A Peierls distortion of the t–J model on the trimerized chain at n = 1/2

Spin-½ electrons move on an infinite one-dimensional lattice with sites A, B, C, D, E and F in each cell, and the operators c are projected so that no site is doubly occupied. Each cell's bonds, with the far end's cell offset in brackets, are of two types:
  α (in trimers): A–B, B–C, D–E, E–F, with t = 1, J = 0.3
  β (between trimers): C–D, F–A(1), with t = 0.8, J = 0.19
Each site has two bonds.

  H = Σ_bonds [−t T_ij + J(S_i·S_j − (1/4) n_i n_j)],

with T_ij = Σ_σ (c†_iσ c_jσ + h.c.), n_i = n_i↑ + n_i↓ and S_i the spin at i. There are n = 1/2 electrons per site, or 3 per cell, and e is the ground-state energy per site. A static distortion multiplies t by 1 + u on A–B and E–F, and by 1 − u on B–C and D–E, at an elastic cost Ku² per site, with |u| ≤ 1. For which K does the minimum of Φ = e(u) + Ku² provably lie at u ≠ 0, and where?

Bounds on e, Φ and |u| are rounded outwards (lower ones down, upper ones up), and the limits on K down. Gaps come from the printed numbers.

Lower bounds come from Anderson's argument. In a symmetry-averaged state equivalent terms have equal means, so one cell of H − μ Σ n_i has the same mean as any cluster operator h with the same total coefficient for each type of term. That mean is at least the lowest level of h over all particle numbers. The equivalent sites are A ~ C ~ D ~ F and B ~ E. At u ≠ 0 only the symmetries that keep the distortion count, so some types split. The coefficients are optimized on the sites C0 D0 E0 F0 A1, and then on E0 F0 A1 B1 C1 D1 E1 F1 A2 B2, there with T_ij and S_i·S_j allowed on further pairs, in 5 s a point. Sites are named by position, so B1 is site B of cell 1. Upper bounds are from matrix-product states of bond dimension up to 56. The gap between the two is given relative to the energy 0.6073 that the undistorted trial state gains over uncorrelated sites, filled at random. At u = 0 these have energy −0.0165.

At u = 0, with sites numbered from 1 as listed, the coefficients on five sites, at μ = −0.18, round to
  h = −4(T_23 + T_34)/2 − 1.6(T_12 + T_45)/2 + 1.2(S_2·S_3 + S_3·S_4)/2 + 0.38(S_1·S_2 + S_4·S_5)/2 − 0.3(n_2 n_3 + n_3 n_4)/2 − 0.095(n_1 n_2 + n_4 n_5)/2 + 0.09(n_1 + n_5)/2 + 0.63(n_2 + n_4)/2 + 0.36 n_3.
With 0, 1, 2, … electrons the lowest levels are about 0.00, −2.61, −3.392, −3.386, −2.66, −0.06. The proved minimum gives e ≥ [−3.3918 − 0.18 × 3]/6 = −0.6553. A separate certificate, not shown, has less rounded coefficients, and its own minimum over all particle numbers gives −0.6549.

At u = 0.5, the coefficients on five sites, at μ = −0.17, round to
  h = −3 T_34 − T_23 − 0.8 T_12 − 0.8 T_45 + 0.6 S_3·S_4 + 0.6 S_2·S_3 + 0.19 S_1·S_2 + 0.19 S_4·S_5 − 0.15 n_3 n_4 − 0.15 n_2 n_3 − 0.0475 n_1 n_2 − 0.0475 n_4 n_5 + 0.3 n_4 + 0.04 n_5 + 0.34 n_3 + 0.03 n_1 + 0.31 n_2.
The levels are about 0.00, −2.95, −3.732, −3.736, −3.02, −0.12. The proved minimum gives e ≥ [−3.7362 − 0.17 × 3]/6 = −0.7077. A separate certificate with less rounded coefficients gives −0.7074.

The table's other lower bounds, including all those on 10 sites, come from separate certificates that are not shown. Unless stated otherwise, what follows uses the better lower bound in each row.
u | lower bound, 5 sites | lower bound, 10 sites | upper bound | gap
0 | −0.6549 | −0.6341 | −0.6238 | 1.7%
0.1 | −0.6571 | −0.6378 | – | –
0.2 | −0.6637 | −0.6463 | −0.6390 | 1.2%
0.3 | −0.6744 | −0.6595 | −0.6543 | 0.86%
0.4 | −0.6890 | −0.6769 | −0.6732 | 0.61%
0.5 | −0.7074 | −0.6977 | −0.6952 | 0.41%
0.6 | −0.7292 | −0.7215 | −0.7197 | 0.30%
0.8 | −0.7812 | −0.7763 | −0.7752 | 0.18%
1 | −0.8426 | −0.8384 | – | –

The lattice distorts if some trial state has Φ below the lower bound at u = 0:
  u = 0.2: (−0.6341 + 0.6390)/0.2² proves it for K < 0.122
  u = 0.3: (−0.6341 + 0.6543)/0.3² proves it for K < 0.224
  u = 0.4: (−0.6341 + 0.6732)/0.4² proves it for K < 0.244
  u = 0.5: (−0.6341 + 0.6952)/0.5² proves it for K < 0.244
  u = 0.6: (−0.6341 + 0.7197)/0.6² proves it for K < 0.237
  u = 0.8: (−0.6341 + 0.7752)/0.8² proves it for K < 0.220
So u ≠ 0 for every K < 0.244. The bound from five sites would reach K < 0.187. If the trial energy at u = 0 were exact, the limit would be 0.380.

A symmetry reverses u, and e is concave in u since H is linear in it. So between grid points e lies above the chords of the lower bounds. At K = 0.2 the best trial state has Φ ≤ −0.7197 + 0.2 × 0.6² ≤ −0.6477.
range of u | slope of the chord | Φ is at least | verdict
0 to 0.1 | −0.037 | −0.6359 | excluded
0.1 to 0.2 | −0.085 | −0.6383 | excluded
0.2 to 0.3 | −0.132 | −0.6415 | excluded
0.3 to 0.4 | −0.174 | −0.6449 | excluded
0.4 to 0.5 | −0.208 | −0.6477 | possible
0.5 to 0.6 | −0.238 | −0.6496 | possible
0.6 to 0.8 | −0.274 | −0.6510 | possible
0.8 to 1 | −0.3105 | −0.6483 | possible
Solving for the crossings, and rounding outwards, leaves 0.5 ≤ |u| ≤ 0.84.

At K = 0.13, u = 0.8 gives Φ ≤ −0.6920, which leaves 0.78 ≤ |u| ≤ 1. At K = 0.4, u = 0 gives Φ ≤ −0.6238, which leaves |u| ≤ 0.3. At K = 1, u = 0 gives Φ ≤ −0.6238, which leaves |u| ≤ 0.13.